Ground-state bootstrap of three planar rotors with cosine coupling

The angles φⱼ have period 2π, and nⱼ = −i ∂/∂φⱼ has no cut-off. H = n₁² + n₂² + n₃² + V, with
  V = 2 cos 2φ₁ − cos(φ₁ + φ₂) + cos(φ₂ + φ₃) − 4 cos 2φ₃.
Bound the ground energy E₀ on both sides.

Bounds are rounded outwards (lower ones down, upper ones up). Gaps and growth factors come from the printed numbers.

The ground state is invariant under (φ₁, φ₂, φ₃) → (−φ₁, −φ₂, −φ₃) and (φ₁, φ₂, φ₃) → (φ₁ + π, φ₂ + π, φ₃ + π). For an angle θ, write i[H, θ] = 2κm with [θ, m] = i, and V′ = i[m, V]. The stationarity of m sin tθ is the recursion 2κt⟨m cos tθ m⟩ = ⟨V′ sin tθ⟩ − ½κt³⟨cos tθ⟩. For instance, at t = 1:
  θ = 2φ₁: κ = 4, m = 0.5n₁, V′ = −2 sin 2φ₁ + 0.5 sin(φ₁ + φ₂)
    ⟨m cos θ m⟩ = (−4 − 8⟨cos 2φ₁⟩ + ⟨cos(φ₁ − φ₂)⟩ + 4⟨cos 4φ₁⟩ − ⟨cos(3φ₁ + φ₂)⟩)/32
  θ = φ₁ + φ₂: κ = 2, m = 0.5n₁ + 0.5n₂, V′ = −2 sin 2φ₁ + sin(φ₁ + φ₂) − 0.5 sin(φ₂ + φ₃)
    ⟨m cos θ m⟩ = (2 − 4⟨cos(φ₁ + φ₂)⟩ − ⟨cos(φ₁ − φ₃)⟩ − 4⟨cos(φ₁ − φ₂)⟩ + 4⟨cos(3φ₁ + φ₂)⟩ − 2⟨cos(2φ₁ + 2φ₂)⟩ + ⟨cos(φ₁ + 2φ₂ + φ₃)⟩)/16
  θ = φ₂ + φ₃: κ = 2, m = 0.5n₂ + 0.5n₃, V′ = 0.5 sin(φ₁ + φ₂) − sin(φ₂ + φ₃) + 4 sin 2φ₃
    ⟨m cos θ m⟩ = (−2 + ⟨cos(φ₁ − φ₃)⟩ − 4⟨cos(φ₂ + φ₃)⟩ + 8⟨cos(φ₂ − φ₃)⟩ − ⟨cos(φ₁ + 2φ₂ + φ₃)⟩ + 2⟨cos(2φ₂ + 2φ₃)⟩ − 8⟨cos(φ₂ + 3φ₃)⟩)/16

For a real periodic F, H is the local energy ε = (H exp F)/exp F plus a positive form in the operators ∂ⱼ − ∂ⱼF. Take
  F = −0.36 cos 2φ₁ + 0.24 cos(φ₁ + φ₂) − 0.18 cos(φ₂ + φ₃) + 0.58 cos 2φ₃
  ∂₁F = 0.72 sin 2φ₁ − 0.24 sin(φ₁ + φ₂)
  ∂₂F = −0.24 sin(φ₁ + φ₂) + 0.18 sin(φ₂ + φ₃)
  ∂₃F = 0.18 sin(φ₂ + φ₃) − 1.16 sin 2φ₃
  ε = −1.022 + 0.56 cos 2φ₁ − 0.52 cos(φ₁ + φ₂) + 0.0432 cos(φ₁ − φ₃) + 0.1728 cos(φ₁ − φ₂) + 0.64 cos(φ₂ + φ₃) + 0.2088 cos(φ₂ − φ₃) − 1.68 cos 2φ₃ + 0.2592 cos 4φ₁ − 0.1728 cos(3φ₁ + φ₂) + 0.0576 cos(2φ₁ + 2φ₂) − 0.0432 cos(φ₁ + 2φ₂ + φ₃) + 0.0324 cos(2φ₂ + 2φ₃) − 0.2088 cos(φ₂ + 3φ₃) + 0.6728 cos 4φ₃
A sum of squares proves ε ≥ −3.6, so E₀ ≥ −3.6. With more harmonics,
  F = −0.43 cos 2φ₁ + 0.25 cos(φ₁ + φ₂) − 0.2 cos(φ₂ + φ₃) + 0.73 cos 2φ₃ − 0.02 cos 4φ₁ − 0.04 cos 4φ₃
  ε = −1.5541 + 0.2112 cos 2φ₁ − 0.5 cos(φ₁ + φ₂) + 0.05 cos(φ₁ − φ₃) + 0.215 cos(φ₁ − φ₂) + 0.6 cos(φ₂ + φ₃) + 0.292 cos(φ₂ − φ₃) − 0.8464 cos 2φ₃ + 0.0498 cos 4φ₁ − 0.215 cos(3φ₁ + φ₂) + 0.02 cos(3φ₁ − φ₂) + 0.0625 cos(2φ₁ + 2φ₂) − 0.05 cos(φ₁ + 2φ₂ + φ₃) + 0.04 cos(2φ₂ + 2φ₃) − 0.292 cos(φ₂ + 3φ₃) − 0.032 cos(φ₂ − 3φ₃) + 0.4258 cos 4φ₃ + 0.0688 cos 6φ₁ − 0.02 cos(5φ₁ + φ₂) + 0.032 cos(φ₂ + 5φ₃) − 0.2336 cos 6φ₃ + 0.0032 cos 8φ₁ + 0.0128 cos 8φ₃
Now ε ≥ −3.24, so E₀ ≥ −3.24.

At level L, an operator O combines products of up to L of V's exponentials, and of up to L − 1 with one nⱼ. Every state has ⟨O†O⟩ ≥ 0, and the ground state is stationary and has ⟨O†[H, O]⟩ ≥ 0 too. The least and greatest ⟨H⟩ that they allow bound E₀, by exactly checked semidefinite duals. The gap is from the lower bound to the best trial energy, relative to the energy gained from V, −E₀ ≈ 2.50.

L | operators | lower, from ⟨O†O⟩ alone | lower | upper | gap | seconds
1 | 12 | −3.59 | −3.29 | none | 0.32 | 0.08
2 | 68 | −2.598 | −2.533 | −0.07 | 0.012 | 11

Trial states give E₀ ≤ −2.33 (a product state) and E₀ ≤ −2.502 (all |nⱼ| ≤ 9). With constraints left out at level 2:

restriction | lower | distance from the best trial energy grows by
no product of two exponentials | −2.81 | ×9.9
no new operator uses 2φ₁ | −2.64 | ×4.5
no new operator uses 2φ₃ | −2.76 | ×8.3

The constraints bound other means too. The last two columns are uncertified.

mean of | certified at level 2, with ⟨H⟩ ≤ the trial energy | an optimum of ⟨O†O⟩ ≥ 0 at level 1 | product state
cos(φ₁ + φ₂) | [0.33, 0.51] | 0.66 | 0.36
cos(φ₂ + φ₃) | [−0.56, −0.40] | −0.67 | −0.48
cos 2φ₁ | [−0.50, −0.37] | −0.55 | −0.47
cos 2φ₃ | [0.593, 0.659] | 0.66 | 0.64

Second-order perturbation theory gives −3.000, which is provably too low. The harmonic approximation min V + ½Σω, with min V ≈ −7.458 and ω ≈ 1.66, 4.18, 5.78, gives −1.648, which is provably too high.